A pentagon in the magnetic field B = 1

The vertices are (0, 0), (5, 1), (7, 4), (3, 4) and (1, 3). Bound the lowest eigenvalue λ₁ of the continuum (−i∇ − A)², with curl A = B and hard walls.

Bounds, including that on |A|, are rounded outwards (lower ones down, upper ones up). Percentages come from the printed bounds.

The flux is 1×17/2π = 2.71 quanta. Take A = B(0.1x − 0.7y + 1.2, 0.3x − 0.1y − 0.7).

corner | A/B | squared
(0, 0) | (1.2, −0.7) | 1.93
(5, 1) | (1, 0.7) | 1.49
(7, 4) | (−0.9, 1) | 1.81
(3, 4) | (−1.3, −0.2) | 1.73
(1, 3) | (−0.8, −0.7) | 1.13

So |A| ≤ 1.39B, and by the triangle inequality no √λₙ moves faster than 1.39 per unit of B. If the bound so carried for level n exceeds Ritz value n − 1, Lehmann–Goerisch restores tight lower bounds below n. Each step thus spends at least one level. At B = 0, where Lehmann–Goerisch starts the chain from Liu's bound on a higher level, 1.3802 ≤ λ₁ ≤ 1.3803. Each row carries one bound to the next field, checks it against the Ritz value below it, and encloses λ₁ there.

at the old B | new B | carried bound | Ritz | λ₁
λ₁₆ ≥ 15.62 | 0.1 | (√15.62 − 0.139)² ≥ 14.54 | λ₁₅ ≤ 14.33 | 1.382 to 1.383
λ₁₄ ≥ 14.07 | 0.21 | (√14.07 − 0.1529)² ≥ 12.94 | λ₁₃ ≤ 12.82 | 1.390 to 1.391
λ₁₃ ≥ 12.77 | 0.31 | (√12.77 − 0.139)² ≥ 11.79 | λ₁₂ ≤ 11.69 | 1.402 to 1.403
λ₁₂ ≥ 11.62 | 0.36 | (√11.62 − 0.0695)² ≥ 11.15 | λ₁₁ ≤ 11.06 | 1.409 to 1.410
λ₁₁ ≥ 11.02 | 0.45 | (√11.02 − 0.1251)² ≥ 10.20 | λ₁₀ ≤ 10.13 | 1.426 to 1.427
λ₁₀ ≥ 10.10 | 0.5 | (√10.10 − 0.0695)² ≥ 9.663 | λ₉ ≤ 9.553 | 1.437 to 1.438
λ₉ ≥ 9.525 | 0.62 | (√9.525 − 0.1668)² ≥ 8.523 | λ₈ ≤ 8.446 | 1.467 to 1.468
λ₈ ≥ 8.419 | 0.72 | (√8.419 − 0.139)² ≥ 7.631 | λ₇ ≤ 7.577 | 1.497 to 1.498
λ₇ ≥ 7.563 | 0.86 | (√7.563 − 0.1946)² ≥ 6.530 | λ₆ ≤ 6.461 | 1.546 to 1.547
λ₆ ≥ 6.441 | 1 | (√6.441 − 0.1946)² ≥ 5.491 | λ₅ ≤ 5.412 | 1.60324 to 1.60328

After 10 steps with 606 quintic functions (2.4 s), 1.60324 ≤ λ₁ ≤ 1.60328, a width of 0.018% of the magnetic shift, which is about 1.60328 − 1.3802 = 0.22308. Also 2.467 ≤ λ₂ ≤ 2.468 and 3.688 ≤ λ₃ ≤ 3.689. The Landau bound λ₁ ≥ B reaches 62% of λ₁, and the diamagnetic bound, which is the field-free 1.3802, reaches 86%. Uncertified, the field-free state has the position covariance C ≈ [0.822, 0.161; 0.161, 0.366], so its shift B² det C/tr C ≈ 0.231 in the best linear gauge is 1.04 times the true one.